Proving Temple's hypothesis for ¹Σ⁺, ³Σ⁺ and ³Π in LiH₄⁵⁺ (line, R = 1.5 bohr)

Two electrons move in the continuum around fixed nuclei: Li, H(1), H(2), H(3) and H(4) lie on a line in that order, with spacing R, where R = 1.5. In atomic units Ĥ = h₁ + h₂ + 1/r₁₂, with h = −∇²/2 − 3/r_Li − 1/r_H(1) − 1/r_H(2) − 1/r_H(3) − 1/r_H(4). Energies omit the nuclear repulsion, 3·1/1.5 + 3/1.5 + 2·1/3 + 3/3 + 1/4.5 + 3/4.5 + 3/6 ≈ 7.056. The point group is C∞v, of whose rotations about the z axis only multiples of 45° are used to sort the states. In each of the sectors ¹Σ⁺ (totally symmetric), ³Σ⁺ and ³Π (transforming like x), the levels are E₀ ≤ E₁ ≤ …, with each multiplet counted once. How much repulsion must a bound on E₁ keep for Temple's inequality to bound E₀?

Bounds are rounded outwards (lower ones and ρ down, upper ones up). Gaps and widths come from the printed numbers, and the gaps are rounded up.

For a normalized ψ of K symmetrized correlated Gaussians, λ = ⟨Ĥ⟩ is an upper bound and r = (Ĥ − λ)ψ is the residual. If λ < ρ ≤ E₁, then (Ĥ − E₀)(Ĥ − ρ) ≥ 0, which gives Temple's E₀ ≥ λ − ‖r‖²/(ρ − λ). Even with half its kinetic energy, h is certified to stay above −12.9. So with T the electrons' kinetic energy and any s > 0, Ĥ + c ≥ (T + s)/2 for c = 25.8 + s/2. Dividing the product by Ĥ + c discounts the residual's short wavelengths, and gives the weighted bound E₀ ≥ λ − μ(ρ + c)/(ρ − λ) for a certified μ ≥ 2⟨r|(T + s)⁻¹|r⟩. Both norms are rounded up far enough to cover the rounding of λ.

The states of h below −1.17 are counted by the eigenvalues above 1 of its Birman–Schwinger kernel. Expanding that in 1925 Sturmians, with a bound on the rest, shows that eigenvalue number 25 is at most 0.982, so there are only 24: 10×σ + 5×π + 2×δ. Gaussian orbitals |i⟩ approximate those, and π + 4×σ more, marked °, allow for correlation. Bounds on their residuals prove h ≥ Σ eᵢ|i⟩⟨i| − 1.17(1 − P), where P projects on all 30. These are the main ones used below, with their radius about the centre of charge, their mean inverse distance from each kind of centre (which shows where they sit) and their e:

orbital | √⟨r²⟩ | ⟨1/r_Li⟩ | ⟨1/r_H(1)⟩ | ⟨1/r_H(2)⟩ | ⟨1/r_H(3)⟩ | ⟨1/r_H(4)⟩ | e
1σ | 2.18 | 2.98 | 0.69 | 0.34 | 0.22 | 0.17 | −5.906
2σ | 1.31 | 0.65 | 1.26 | 0.83 | 0.41 | 0.25 | −3.383
3σ | 2.13 | 0.42 | 0.62 | 0.86 | 0.94 | 0.47 | −2.848
1π | 2.28 | 0.76 | 0.64 | 0.39 | 0.25 | 0.18 | −2.437
4σ | 2.8 | 0.38 | 0.49 | 0.72 | 0.77 | 0.73 | −2.325
5σ | 3.1 | 0.79 | 0.44 | 0.29 | 0.20 | 0.16 | −2.127
2π | 2.4 | 0.42 | 0.48 | 0.55 | 0.43 | 0.28 | −1.937
7σ | 3.1 | 0.37 | 0.42 | 0.44 | 0.53 | 0.44 | −1.677
3π | 3.2 | 0.35 | 0.40 | 0.41 | 0.45 | 0.36 | −1.559
8σ | 3.5 | 0.34 | 0.42 | 0.48 | 0.36 | 0.38 | −1.420
4π | 3.8 | 0.38 | 0.37 | 0.28 | 0.22 | 0.18 | −1.376
5π | 4.0 | 0.29 | 0.32 | 0.37 | 0.32 | 0.29 | −1.216
6π° | 2.7 | 1.32 | 0.55 | 0.32 | 0.23 | 0.18 | −0.888
14σ° | 2.9 | 2.54 | 0.55 | 0.44 | 0.31 | 0.19 | −0.264

Without repulsion a configuration has its bare energy, the sum of its e. A state with an electron outside P is only known to lie above −5.906 − 1.17 = −7.076, a ceiling on every bound from these orbitals. Bazley's projection restores part of the repulsion: by Cauchy–Schwarz, 1/r₁₂ is at least the operator that is (Q r₁₂ Q)⁻¹ on a set Q of configurations and 0 elsewhere, so that replacement lowers every level. A bound is set either by an eigenvalue of the matrix inside Q or by something left outside. Q starts from the lowest two configurations. Each later step adds the lowest one outside if that holds the bound down, and otherwise the one that gains most at that step. The first few give a certificate: with their bare energies D on a diagonal and a rounded matrix M ≥ Q r₁₂ Q, completing squares in D + M⁻¹ − x leaves as many negative ones as there are eigenvalues below x. That is done with the exact M⁻¹ and shown rounded, without terms under 0.0005, and rounding M and x can leave it a little below the table's row for the same configurations. The conclusions use each table's last row, and not these short certificates. Each table also shows how far below λ the two bounds on E₀ fall with that ρ, rounded up.

¹Σ⁺ has 14·15/2 (σ⊗σ) + 6·7/2 (π⊗π) + 2·3/2 (δ⊗δ) = 129 configurations. With K = 256 (39 s), λ = −10.10802626, ‖r‖² = 0.298, s = 5, c = 28.3 and μ = 5.80×10⁻⁷.

added to Q | its bare energy | ρ set by | ρ | ρ − λ | Temple gap | weighted gap
nothing |  | 1σ 2σ | −9.289 | 0.81902626 | 0.364 | 0.00001347
(1σ)² | −5.906 − 5.906 = −11.812 | 1σ 2σ | −9.289 | 0.81902626 | 0.364 | 0.00001347
1σ 2σ | −5.906 − 3.383 = −9.289 | Q's matrix | −8.792 | 1.31602626 | 0.227 | 0.00000860
1σ 3σ | −5.906 − 2.848 = −8.754 | Q's matrix | −8.787 | 1.32102626 | 0.226 | 0.00000857
1σ 4σ | −5.906 − 2.325 = −8.231 | Q's matrix | −8.785 | 1.32302626 | 0.226 | 0.00000856
1σ 7σ | −5.906 − 1.677 = −7.583 | Q's matrix | −8.782 | 1.32602626 | 0.225 | 0.00000854
1σ 14σ° | −5.906 − 0.264 = −6.170 | Q's matrix | −8.780 | 1.32802626 | 0.225 | 0.00000853
all 129 |  | Q's matrix | −8.767 | 1.34102626 | 0.223 | 0.00000845

Dropping the repulsion already gives ρ > λ. For the first three, with x = −8.788:

rows of M | rows of M⁻¹, to four decimals | diagonal of D + M⁻¹ − x
0.737  −0.138  −0.071 | 1.3830  0.1123  0.0527 | −1.6410
−0.138  2.057  −0.763 | 0.1123  0.5381  0.1199 | 0.0371
−0.071  −0.763  3.492 | 0.0527  0.1199  0.3136 | 0.3476

The quadratic form is about −1.641(v₁ − 0.068v₂ − 0.032v₃)² + 0.349(v₃ + 0.353v₂)² + 0.0012v₂². Outside Q nothing is below 1σ 4σ at −8.231, so E₁ ≥ −8.788, against the table's −8.787.

³Σ⁺ has 14·13/2 (σ⊗σ) + 6·5/2 (π⊗π) + 2·1/2 (δ⊗δ) = 107 configurations. With K = 256 (35 s), λ = −8.786717, ‖r‖² = 0.419, s = 5, c = 28.3 and μ = 1.05×10⁻⁵.

added to Q | its bare energy | ρ set by | ρ | ρ − λ | Temple gap | weighted gap
nothing |  | 1σ 3σ | −8.754 | 0.032717 | 12.9 | 0.006273
1σ 2σ | −5.906 − 3.383 = −9.289 | 1σ 3σ | −8.754 | 0.032717 | 12.9 | 0.006273
1σ 3σ | −5.906 − 2.848 = −8.754 | Q's matrix | −8.419 | 0.367717 | 1.14 | 0.000568
1σ 4σ | −5.906 − 2.325 = −8.231 | Q's matrix | −8.403 | 0.383717 | 1.10 | 0.000545
1σ 7σ | −5.906 − 1.677 = −7.583 | Q's matrix | −8.401 | 0.385717 | 1.09 | 0.000542
1σ 14σ° | −5.906 − 0.264 = −6.170 | Q's matrix | −8.400 | 0.386717 | 1.09 | 0.000541
1σ 8σ | −5.906 − 1.420 = −7.326 | Q's matrix | −8.399 | 0.387717 | 1.09 | 0.000539
all 107 |  | Q's matrix | −8.388 | 0.398717 | 1.06 | 0.000525

Dropping the repulsion already gives ρ > λ. For the first three, with x = −8.405:

rows of M | rows of M⁻¹, to four decimals | diagonal of D + M⁻¹ − x
2.13  −0.72  −0.18 | 0.5155  0.1222  0.0553 | −0.3685
−0.72  3.53  −1.09 | 0.1222  0.3377  0.0954 | −0.0113
−0.18  −1.09  4.09 | 0.0553  0.0954  0.2723 | 0.4463

The quadratic form is about 0.446(v₃ + 0.124v₁ + 0.214v₂)² − 0.375(v₁ − 0.294v₂)² + 0.0007v₂². Outside Q nothing is below 1σ 5σ at −8.033, so E₁ ≥ −8.405, against the table's −8.403.

³Π has 14·6 (σ⊗π) + 6·2 (π⊗δ) = 96 configurations. With K = 256 (63 s), λ = −7.73878, ‖r‖² = 0.445, s = 10, c = 30.8 and μ = 2.00×10⁻⁵. This ψ also reaches ³Φ, which Bazley's bound puts above −7.076.

added to Q | its bare energy | ρ set by | ρ | ρ − λ | Temple gap | weighted gap
nothing |  | 1σ 2π | −7.843 | −0.10422 | no bound | no bound
1σ 1π | −5.906 − 2.437 = −8.343 | Q's matrix | −7.775 | −0.03622 | no bound | no bound
1σ 2π | −5.906 − 1.937 = −7.843 | Q's matrix | −7.487 | 0.25178 | 1.77 | 0.00186
1σ 6π° | −5.906 − 0.888 = −6.794 | Q's matrix | −7.480 | 0.25878 | 1.72 | 0.00181
1σ 4π | −5.906 − 1.376 = −7.282 | Q's matrix | −7.478 | 0.26078 | 1.71 | 0.00179
1σ 3π | −5.906 − 1.559 = −7.465 | Q's matrix | −7.476 | 0.26278 | 1.70 | 0.00178
1σ 5π | −5.906 − 1.216 = −7.122 | Q's matrix | −7.475 | 0.26378 | 1.69 | 0.00177
all 96 |  | Q's matrix | −7.467 | 0.27178 | 1.64 | 0.00172

In this order it takes two configurations to lift ρ above λ. For the first three, with x = −7.481:

rows of M | rows of M⁻¹, to four decimals | diagonal of D + M⁻¹ − x
1.761  −0.468  −0.211 | 0.6037  0.0960  0.0859 | −0.2583
−0.468  3.177  −0.261 | 0.0960  0.3339  0.0605 | −0.0281
−0.211  −0.261  1.774 | 0.0859  0.0605  0.5828 | 1.2698

The quadratic form is about 1.270(v₃ + 0.068v₁ + 0.048v₂)² − 0.264(v₁ − 0.348v₂)² + 0.0010v₂². Outside Q nothing is below 1σ 3π at −7.465, so E₁ ≥ −7.481, against the table's −7.480.

Below, E₀ is enclosed by λ and the smallest gap. Separate Ritz calculations bound E₁ from above. The width of E₀'s enclosure is given relative to the ionization energy (the ion's ground energy, from a separate trial function, less this level's upper bound: −5.903 + 10.108 = 4.205 for ¹Σ⁺, −5.903 + 8.786 = 2.883 for ³Σ⁺, −5.903 + 7.738 = 1.835 for ³Π).

sector | leading configurations of E₀ → E₁ (uncertified) | E₀ | width | E₁ | E₁ − E₀
¹Σ⁺ | (1σ)² (96%) → 1σ 2σ (78%) | [−10.10803471, −10.10802626] | 0.00020% | [−8.767, −8.745] | [1.341, 1.364]
³Σ⁺ | 1σ 2σ (88%) → 1σ 3σ (81%) | [−8.787242, −8.786717] | 0.018% | [−8.388, −8.375] | [0.398, 0.413]
³Π | 1σ 1π (82%) → 1σ 2π (70%) | [−7.74050, −7.73878] | 0.094% | [−7.467, −7.449] | [0.271, 0.292]

The second Ritz value of ψ's Gaussians, −8.740 in ¹Σ⁺, is above E₁ and would be a false ρ. The lowest triplet is ³Σ⁺, as the same methods give ³Π ≥ −7.74050, ³Δ ≥ −7.118 and at least −7.076 in every other sector.